Raising a lower bound with cutting planes, one fixed square at a time: one C–C π bond and one empty orbital of ethylene beside borane, 2.80 Å apart

Ethylene beside borane, stacked in parallel 2.80 Å apart (atoms 1 to 6 are the first one's). Its heavy atoms lie in the xz plane. Bond lengths in Å: C1–C2 1.32. We keep 2 electrons in 3 localized RHF/cc-pVDZ orbitals, and freeze the other 22. Filled in the mean field: 1 = π(C1–C2). Empty: 2 = px(B), 3 = π*(C1–C2).

Let a_p and b_p remove an up and a down electron from orbital p, and E_pq = a_p†a_q + b_p†b_q. Then H = Σ h_pq E_pq + ½ Σ (pq|rs) (E_pq E_rs − δ_qr E_ps) is defined by these rounded integrals, with h_pq = h_qp and (pq|rs) = (qp|rs) = (rs|pq). Any others are set to zero. That can drop small repulsion integrals, apart from their mean field, which we add to h. With that and the rounding, this H is only a model of the active space. Energies are in millihartree.
h11 = −838, h22 = −253, h33 = −532, h12 = −42
(11|11) = 443, (11|22) = 217, (11|33) = 458, (22|22) = 479, (22|33) = 206, (33|33) = 504
(12|12) = 18, (13|13) = 131, (23|23) = 8
(11|12) = 42, (22|12) = −43, (33|12) = 50
(13|23) = 30

E₀ is the lowest energy of this finite-basis H for 2 electrons with total spin 0. ⟨H⟩ is linear in the moments γ_pq = ⟨E_pq⟩ and Γ(pq|rs) = ⟨E_pq E_rs⟩ − δ_qr γ_ps, the spin-free one- and two-electron reduced density matrices (RDMs). As H is real, we can take the state to be real, with γ_pq = γ_qp and Γ(pq|rs) = Γ(rs|pq) = Γ(qp|sr). Minimizing ⟨H⟩ over all values of the moments that meet a chosen set of necessary conditions is a semidefinite program, and gives a lower bound (the variational 2-RDM method, or bootstrap).

Our operators are the excitations E_pq, the triplet excitations M_pq = √6 b_p†a_q, the singlet pairs S_pq = b_q a_p + b_p a_q, the triplet pairs T_pq = √6 a_q a_p, the hole pairs S† and T†, and c_p = √2 a_p and c†. The square roots only clear fractions. Averaging a state over all directions of its spin leaves γ and Γ unchanged, so we always do so, for trial states too. Then γ and Γ determine the averages of our operators' products. Normal ordering gives
⟨E_pq†E_rs⟩ = δ_pr γ_qs + Γ(qp|rs)
⟨M_pq†M_rs⟩ = 3δ_pr γ_qs − Γ(qp|rs) − 2Γ(qs|rp)
⟨S_pq†S_rs⟩ = Γ(pr|qs) + Γ(ps|qr)

The N-representability conditions that we impose are:
- Sum rules, two for the number of electrons and one for the total spin: R = Σ γ_pp − 2, R_pq = Σ_r Γ(pq|rr) − γ_pq and V_pq = Σ_r Γ(pr|rq) − γ_pq are zero.
- Box bounds: 0 ≤ γ_pp ≤ 2, 0 ≤ Γ(pp|qq) ≤ 4, and any other γ is within ±1 and Γ within ±2.
- ⟨A†A⟩ ≥ 0 for each single operator A above.
- The square O†O has ⟨O†O⟩ ≥ 0 for every real combination O of the operators in a chosen basis, so that their moment matrix ⟨A†B⟩ is positive semidefinite. It has a block for each type of operator, and the constant 1 counts as type E. Complete blocks give the P (S, T), Q (S†, T†) and G (E, M) conditions. With only two electrons, P alone would already be exact.

This H is small enough to diagonalize, so we do that first. To make a trial state, we take the main kets of the exact lowest state, and optimize and round their amplitudes. This trial state, which we don't normalize, gives an upper bound. In its kets, pq creates the singlet pair a_p†b_q† + a_q†b_p†, and pp creates a_p†b_p†.
ψ = 10|11⟩ − 2|33⟩
Its energy is U ≈ −1257.500, and its correlation energy, counted from its first ket, is 25. The orbitals hold 1.92, 0.00 and 0.08 electrons. By the gap we mean U minus the lower bound, and by a gain or loss a rise or fall of the lower bound. We also solve with complete blocks beforehand, and use that bound and E₀ to judge our progress and decide when to stop.

We start with an empty basis. The bound is then −2160.

Instead of enlarging the basis, we now add cutting planes: single conditions ⟨O†O⟩ ≥ 0, in which O has up to 5 terms with fixed coefficients. The problem is then a linear program. The most violated cut on a few operators is the lowest eigenvector of their moment matrix at the minimizer. We also try 1 − θ times that matrix plus θ times the trial state's, which favours an O that nearly annihilates ψ. The eigenvectors are scaled and rounded to integers.

If the square averages to −v at the minimizer and to s in ψ, then moving the minimizer a fraction v/(v + s) of the way to ψ satisfies the cut. So its gain has the ceiling gap × v/(v + s). At each step we search all the operators, in the basis or not, for small sets that give a violated cut, and shortlist up to ten by cheap estimates that use ψ. We make their cuts for θ = 0, 0.5, 0.8 and 0.95, and discard any that the minimizer satisfies. We try the rest by solving again, and keep the best. Those that we show or work through are picked afterwards: the winner, and a random sample that favours cuts from the same set. Choices are made before rounding, and ties or very near ties are broken arbitrarily. Gains, losses and computed bounds follow from the rounded gaps, so a very small gain or loss shows as zero. Moments, matrix entries, weights and other diagnostics are each rounded from unrounded values, so they can disagree in the last digits, or show as zero when small. Numbers are computed in floating point unless they are called proved. Proved bounds are rounded outwards, and the windows between them come from the printed numbers, as do percentages. By the minimizer we mean the optimal moments, taken near their analytic centre if they aren't unique.

The dual solution is a certificate: it writes ⟨H⟩ as the bound plus nonnegative terms, such as weighted squares. A term's slack is its value in ψ, so the slacks add up to the gap and show where the bound, or ψ, falls short. In a tight certificate, an operator's square can therefore have a large weight only if the operator nearly annihilates ψ. A certificate's split into squares isn't unique, so squares that we quote in different places can come from different splits.

Step 1. The gap is 902. We try 8 cuts, and show 5.
The minimizer has Γ(12|22) = 2 (0.00 in ψ; coefficient −86 in ⟨H⟩, counting every term with this moment). For A = E12 and B = E22,
⟨A†A⟩ = γ22 + Γ(12|21) = 0
⟨A†B⟩ = Γ(12|22) = 2, ⟨B†B⟩ = γ22 + Γ(22|22) = 0
In ψ, these entries are 0; 0, 0.
θ | O | ⟨O†O⟩ | in ψ | ceiling | gain
0 | A − B | −4.0 | 0 | 902 | 340
0.95 | 3 E13 + 3 E32 + 2 E23 + E31 | −114 | 0.6 | 897 | 196
0 | M12 + M22 − M33 | −24 | 0 | 902 | 351
0.95 | M12 − M33 | −12 | 0 | 902 | 152
0.5 | S12 − S22 | −8.0 | 0 | 902 | 340
We keep the square of M12 + M22 − M33. Since M12 takes an electron from the nearly empty px(B), it nearly annihilates ψ, and its square averages to about 0 there.

Step 2. The gap is 551. We try 15 cuts, and show 6.
The minimizer has Γ(13|23) = −2 (0.00 in ψ; coefficient 60 in ⟨H⟩) and Γ(13|13) = −2 (−0.38 in ψ; coefficient 131 in ⟨H⟩). For A = M13, B = M23 and C = M31,
⟨A†A⟩ = 3γ33 − 2Γ(11|33) − Γ(13|31) = 0
⟨A†B⟩ = −2Γ(12|33) − Γ(13|32) = −4.5, ⟨B†B⟩ = 3γ33 − 2Γ(22|33) − Γ(23|32) = 0
⟨A†C⟩ = −3Γ(13|13) = 6, ⟨B†C⟩ = −3Γ(13|23) = 6, ⟨C†C⟩ = 3γ11 − 2Γ(11|33) − Γ(13|31) = 6
In ψ, these entries are 0.23; 0, 0.23; 1.154, 0, 5.77.
θ | O | ⟨O†O⟩ | in ψ | ceiling | gain
0 | A + B − C | −27 | 3.9 | 481 | 287
0.5 | 2A + 2B − C | −78 | 3.0 | 531 | 312
0.95 | 3A + 2B − C | −108 | 1.8 | 542 | 282
0.95 | M11 − M12 | −18 | 0 | 551 | 141
0 | M13 + M23 − M31 − M32 | −54 | 3.9 | 514 | 182
0.8 | 2 S22 + 2 S33 + S11 | −60 | 1.4 | 538 | 30
We keep the square of 2 M13 + 2 M23 − M31. To see why M13 and M31 go together, note that M13|33⟩ = −M31|11⟩. These kets have amplitudes −2 and 10 in ψ, so they cancel in M13 − 0.2 M31. Its square averages to 0 in ψ, against 0.23 for M13 alone.

Step 3. The gap is 238.5. We try 16 cuts, and show 7.
Terms with most slack, taking at most one from each block: 71(2 + Γ(13|13)) has 115; 18(2 + Γ(12|12)) has 36.
The minimizer has Γ(13|13) = −2 (−0.38 in ψ; coefficient 131 in ⟨H⟩). For A = M13 and B = M31,
⟨A†A⟩ = 3γ33 − 2Γ(11|33) − Γ(13|31) = 0
⟨A†B⟩ = −3Γ(13|13) = 6, ⟨B†B⟩ = 3γ11 − 2Γ(11|33) − Γ(13|31) = 6
In ψ, these entries are 0.23; 1.154, 5.77.
θ | O | ⟨O†O⟩ | in ψ | ceiling | gain
0 | 2A − B | −18 | 2.1 | 214 | 119.5
0.8 | 3A − B | −30 | 0.9 | 232 | 133.5
0.95 | 4A − B | −42 | 0.2 | 237 | 140.5
0.5 | M11 + M12 | −18 | 0 | 239 | 39.0
0.5 | 2 S22 + 2 S33 + S11 | −60 | 1.4 | 233 | 30.0
0 | 2 S33 + S11 | −12 | 1.4 | 214 | 119.5
0.95 | 4 S11† + S33† | −28 | 0.2 | 237 | 93.1
We keep the square of 4 M13 − M31.

Step 4. The gap is 98.0. We try 14 cuts, and show 5.
Terms with most slack: 18(2 + Γ(12|12)) has 36; 13(2 + Γ(13|23)) has 26; 8.0(2 + Γ(23|23)) has 16.
The minimizer has Γ(13|23) = −2 (0.00 in ψ; coefficient 60 in ⟨H⟩) and Γ(23|23) = −2 (0.00 in ψ; coefficient 8 in ⟨H⟩). For A = E13, B = E23 and C = E32,
⟨A†A⟩ = γ33 + Γ(13|31) = 0
⟨A†B⟩ = Γ(13|32) = −0.88, ⟨B†B⟩ = γ33 + Γ(23|32) = 0
⟨A†C⟩ = Γ(13|23) = −2, ⟨B†C⟩ = Γ(23|23) = −2, ⟨C†C⟩ = γ22 + Γ(23|32) = 0
In ψ, these entries are 0.08; 0, 0.08; 0, 0, 0.
θ | O | ⟨O†O⟩ | in ψ | ceiling | gain
0 | A + B + C | −10 | 0.2 | 96 | 39.6
0.95 | 2C + A + B | −18 | 0.2 | 97 | 36.5
0.95 | 3 E13 + 3 E32 + 2 E23 + E31 | −86 | 0.6 | 97 | 32.4
0 | E13 + E32 | −4.0 | 0.08 | 96 | 26.0
0.8 | M13 − M32 | −12 | 0.2 | 96 | 26.0
We keep the square of E13 + E23 + E32. Since E32 takes an electron from the nearly empty px(B), it nearly annihilates ψ, and its square averages to about 0 there.

Step 5. The gap is 58.4. We try 15 cuts, and show 5.
Terms with most slack: 18(2 + Γ(12|12)) has 36; the square of M13 + M23 − 0.5 M31 with weight 17 has 13.
The minimizer has Γ(12|12) = −2 (0.00 in ψ; coefficient 18 in ⟨H⟩). For A = S22 and B = S11,
⟨A†A⟩ = 2Γ(22|22) = 0
⟨A†B⟩ = 2Γ(12|12) = −4, ⟨B†B⟩ = 2Γ(11|11) = 4
In ψ, these entries are 0; 0, 3.846.
θ | O | ⟨O†O⟩ | in ψ | ceiling | gain
0 | 2A + B | −12 | 3.8 | 44 | 27.0
0.8 | 4A + B | −28 | 3.8 | 51 | 31.5
0.95 | 14A + B | −108 | 3.8 | 56 | 34.7
0.5 | 2 M12 − M21 | −18 | 5.8 | 44 | 27.0
0.8 | M23 + M32 | −12 | 0.2 | 57 | 1.3
We keep the square of 14 S22 + S11.

Step 6. The gap is 23.70. We try 10 cuts, and show 6.
The minimizer has Γ(13|23) = −1.42 (0.00 in ψ; coefficient 60 in ⟨H⟩). For A = E13 and B = E32,
⟨A†A⟩ = γ33 + Γ(13|31) = 0
⟨A†B⟩ = Γ(13|23) = −1.42, ⟨B†B⟩ = γ22 + Γ(23|32) = 0
In ψ, these entries are 0.08; 0, 0.
θ | O | ⟨O†O⟩ | in ψ | ceiling | gain
0 | A + B | −2.8 | 0.08 | 23.0 | 1.41
0.95 | 2B + A | −5.7 | 0.08 | 23.4 | 1.41
0 | M13 − M23 − M32 | −24 | 0.5 | 23.2 | 1.33
0.95 | M23 + M32 | −12 | 0.2 | 23.3 | 1.33
0.95 | 2 S12 + S33 | −11 | 0.2 | 23.3 | 1.41
0.8 | S22 − S33 | −8.0 | 0.15 | 23.3 | 1.33
We keep the square of E13 + E32.

Step 7. The gap is 22.29. We try 16 cuts, and show 5.
Terms with most slack: the square of M13 + M23 − 0.5 M31 with weight 17 has 13.
The minimizer has Γ(11|12) = −0.20 (0.00 in ψ; coefficient 84 in ⟨H⟩). For A = M11 and B = M12,
⟨A†A⟩ = 3γ11 − 3Γ(11|11) = 0
⟨A†B⟩ = 3γ12 − 3Γ(11|12) = 0.75, ⟨B†B⟩ = 3γ22 − 2Γ(11|22) − Γ(12|21) = 0
In ψ, these entries are 0; 0, 0.
θ | O | ⟨O†O⟩ | in ψ | ceiling | gain
0 | A − B | −1.5 | 0 | 22.3 | 12.75
0 | M12 + M22 | −0.75 | 0 | 22.3 | 12.75
0.8 | 11 M13 − 2 M31 | −9.0 | 0.23 | 21.7 | 4.28
0.5 | 40 S22 + S11 | −7.4 | 3.8 | 14.7 | 0.84
0.5 | 6 S33 + S11 | −2.0 | 0.15 | 20.7 | 6.67
We keep the square of M11 − M12.

Step 8. The gap is 9.54. We try 18 cuts, and show 5.
The minimizer has Γ(12|12) = −0.07 (0.00 in ψ; coefficient 18 in ⟨H⟩). For A = S22 and B = S11,
⟨A†A⟩ = 2Γ(22|22) = 0
⟨A†B⟩ = 2Γ(12|12) = −0.143, ⟨B†B⟩ = 2Γ(11|11) = 4
In ψ, these entries are 0; 0, 3.846.
θ | O | ⟨O†O⟩ | in ψ | ceiling | gain
0 | 23A + B | −2.6 | 3.8 | 3.9 | 0.51
0.5 | 40A + B | −7.4 | 3.8 | 6.3 | 0.84
0.8 | 11 M13 − 2 M31 | −9.0 | 0.23 | 9.3 | 1.09
0.95 | 5 S33 + S11 | −1.0 | 0 | 9.5 | 5.48
0.5 | 6 S11† + S33† | −2.0 | 0.15 | 8.9 | 0.27
We keep the square of 5 S33 + S11. Note that S33|33⟩ = S11|11⟩. These kets have amplitudes −2 and 10 in ψ, so they cancel in S33 + 0.2 S11. Its square averages to 0 in ψ, against 0.15 for S33 alone.

Step 9. The gap is 4.06. We try 24 cuts, and show 9.
The minimizer has Γ(13|23) = −0.05 (0.00 in ψ; coefficient 60 in ⟨H⟩) and Γ(23|23) = −0.05 (0.00 in ψ; coefficient 8 in ⟨H⟩). For A = E32, B = E13 and C = E23,
⟨A†A⟩ = γ22 + Γ(23|32) = 0
⟨A†B⟩ = Γ(13|23) = −0.048, ⟨B†B⟩ = γ33 + Γ(13|31) = 0.10
⟨A†C⟩ = Γ(23|23) = −0.048, ⟨B†C⟩ = Γ(13|32) = 0, ⟨C†C⟩ = γ33 + Γ(23|32) = 0.10
In ψ, these entries are 0; 0, 0.077; 0, 0, 0.077.
θ | O | ⟨O†O⟩ | in ψ | ceiling | gain
0 | 3A + B + C | −0.38 | 0.15 | 2.91 | 0.51
0.5 | 4A + B + C | −0.57 | 0.15 | 3.2 | 0.57
0.8 | 7A + B + C | −1.1 | 0.15 | 3.6 | 0.66
0.95 | 24A + B + C | −4.4 | 0.15 | 3.9 | 0.73
0 | 2 E32 + E13 | −0.10 | 0.077 | 2.29 | 1.07
0.5 | 5 M13 − 5 M32 − M31 | −7.1 | 0 | 4.1 | 0.00
0 | 2 M32 − M13 | −0.29 | 0.23 | 2.26 | 1.07
0.95 | 5 S22 + 5 S33 + S11 | −6.1 | 0 | 4.1 | 0.49
0.5 | 3 S12 + S33 | −0.38 | 0.15 | 2.91 | 1.07
We keep the square of 2 E32 + E13.

Step 10. The gap is 2.986. We try 14 cuts, and show 4.
Terms with most slack: the square of S22 + 0.07 S11 with weight 63 has 1.2; the square of E32 + 0.5 E13 with weight 52 has 1.0; the square of E13 + E23 + E32 with weight 4.0 has 0.6.
The minimizer has Γ(12|12) = −0.07 (0.00 in ψ; coefficient 18 in ⟨H⟩). For A = S22 and B = S11,
⟨A†A⟩ = 2Γ(22|22) = 0
⟨A†B⟩ = 2Γ(12|12) = −0.143, ⟨B†B⟩ = 2Γ(11|11) = 4
In ψ, these entries are 0; 0, 3.846.
θ | O | ⟨O†O⟩ | in ψ | ceiling | gain
0 | 23A + B | −2.6 | 3.8 | 1.21 | 0.503
0.5 | 40A + B | −7.4 | 3.8 | 1.97 | 0.836
0.5 | 40 M12 − M21 | −11 | 5.8 | 1.96 | 0.542
0 | 9 S33 + S11 | −3.2 | 2.5 | 1.68 | 0.076
We keep the square of 40 S22 + S11.

Step 11. The gap is 2.150. We try 16 cuts, and show 7.
The minimizer has γ33 = 0 (0.08 in ψ). For A = E13 and B = E31,
⟨A†A⟩ = γ33 + Γ(13|31) = 0
⟨A†B⟩ = Γ(13|13) = −0.2000, ⟨B†B⟩ = γ11 + Γ(13|31) = 2
In ψ, these entries are 0.07692; −0.3846, 1.923.
θ | O | ⟨O†O⟩ | in ψ | ceiling | gain
0 | 9A + B | −1.6 | 1.2 | 1.23 | 0.058
0.5 | 7A + B | −0.80 | 0.31 | 1.55 | 0.074
0.8 | 11A + 2B | −0.80 | 0.077 | 1.96 | 0.093
0.95 | 31A + 6B | −2.4 | 0.08 | 2.08 | 0.099
0.8 | 11 M13 − 2 M31 | −2.4 | 0.23 | 1.96 | 0.093
0.8 | 11 S33 + 2 S11 | −1.6 | 0.15 | 1.97 | 0.093
0.5 | 7 S11† + S33† | −1.6 | 0.62 | 1.55 | 0.074
We keep the square of 31 E13 + 6 E31. Note that E13|33⟩ = E31|11⟩. These kets have amplitudes −2 and 10 in ψ, so they cancel in E13 + 0.2 E31. Its square averages to 0 in ψ, against 0.077 for E13 alone.

Steps 12 to 15, showing only what we keep:
step | gap | θ | O | ⟨O†O⟩ | in ψ | ceiling | gain
12 | 2.051 | 0.5 | 5 S22 + 5 S33 + S11 | −6.1 | 0 | 2.05 | 0.378
13 | 1.673 | 0.95 | 31 M13 − 6 M31 | −7.2 | 0.23 | 1.62 | 0.107
14 | 1.566 | 0 | 4 M32 − M13 | −0.22 | 0.23 | 0.77 | 0.291
15 | 1.275 | 0.8 | 11 E13 + 2 E31 | −0.52 | 0.077 | 1.11 | 0.245

With 15 cuts, the bound is −1258.530 and the gap is 1.030. We stop here to keep the program small. These are the cuts' weights in the final certificate, and what each is now worth:
step | gain when added | weight now | loss if removed now
1 | 351 | 20 | 477
2 | 312 | 0 | 0.000
3 | 140.5 | 0 | 0.000
4 | 39.6 | 0 | 0.000
5 | 34.7 | 0 | 0.000
6 | 1.41 | 0 | 0.000
7 | 12.75 | 7.8 | 13.91
8 | 5.48 | 0 | 0.000
9 | 1.07 | 0 | 0.000
10 | 0.836 | 0.10 | 0.736
11 | 0.099 | 0.038 | 0.000
12 | 0.378 | 0.080 | 0.537
13 | 0.107 | 0.085 | 0.034
14 | 0.291 | 2.5 | 0.536
15 | 0.245 | 0.47 | 0.245
Putting the cuts' terms into the basis instead (15 more operators), so that the solver can choose the coefficients, leaves a gap of 0.542.

For comparison, we can always take the most violated cut that we find, with θ = 0. To offset the factors √6, we divide the violations in blocks M, T and T† by 3 before comparing them. That gives these cuts and gaps: S11 + S22 + S33 → 852; S12 − S22 + S33 → 642; S12 − S22 − S33 → 422; M11 + M12 + M21 − M33 → 269.5; 3 S33 + 2 S11 + 2 S12 → 189.8; S12 + S22 − S33 → 133.4; 2 S33 + S11 − S12 → 97.9; 2 S11† − 2 S12† + S22† → 96.1; S12 + S22 + S33 → 62.3; 3 S11† − 2 S12† + S33† → 49.0. After as many cuts, the search above had 2.150.

Completing every block, which gives all of P, Q and G, would leave a gap of 0.414. Adding the T1 and T2 conditions as well, ⟨O†O + OO†⟩ ≥ 0 for every cubic O, would leave 0.414.

For a proof in whole numbers, we take the conditions that we chose, and leave out operators or split blocks wherever that loses little. We then search for whole numbers near their sum-of-squares certificate for 400⟨H⟩, by lattice reduction and simulated annealing, having found nothing good enough for 4⟨H⟩, 10⟨H⟩, 20⟨H⟩, 40⟨H⟩ or 100⟨H⟩.

Single squares, with |O|² = O†O: 187|11 E13 + 2 E31|² + 8200|M12 + M22 − M33|² + 3133|M11 − M12|² + 39|31 M13 − 6 M31|² + 1000|4 M32 − M13|² + 41|40 S22 + S11|² + 32|5 S22 + 5 S33 + S11|²
Sum rules: −251706 R + 47332 R11 + 23600 R12 − 10010 R22 + 105397 R33 + 50521 V11 − 8800 V12 − 31988 V22 + 18387 V33
Subtract the averages of all these from 400⟨H⟩. For example, these coefficients of 400⟨H⟩ split as follows:
γ12: −33600 = −18798 (single squares) − 14800 (sum rules) − 2 (remainder)
Γ(11|12): 33600 = 18798 (single squares) + 14800 (sum rules) + 2 (remainder)
Γ(12|12): 7200 = 7200 (single squares)
Γ(12|21): 7200 = −11333 (single squares) + 18533 (sum rules)
Γ(12|22): −34400 = −49200 (single squares) + 14800 (sum rules)
Γ(12|33): 40000 = 16400 (single squares) + 23600 (sum rules)
Γ(13|13): 52400 = 52392 (single squares) + 8 (remainder)
Γ(13|23): 24000 = 24000 (single squares)
The remainder is −503412 − 2γ12 + 1909γ22 + 26γ33 + 2Γ(11|12) + 72144Γ(11|22) + 110237Γ(11|33) + 8Γ(13|13) + 29598Γ(22|22) + 2613Γ(22|33) + Γ(23|32) + 16Γ(33|33), which by the box bounds is at least −503436.
So E₀ ≥ −503436/400. The computed bound was −1258.530, so this shorter proof gives up 0.060.

With the trial state, we have proved −1258.590 ≤ E₀ ≤ −1257.500, a window of 1.090, or 4.4% of ψ's correlation energy. Our earlier diagonalization gave E₀ ≈ −1257.914, so the lower bound is off by 0.676 and the upper by 0.414.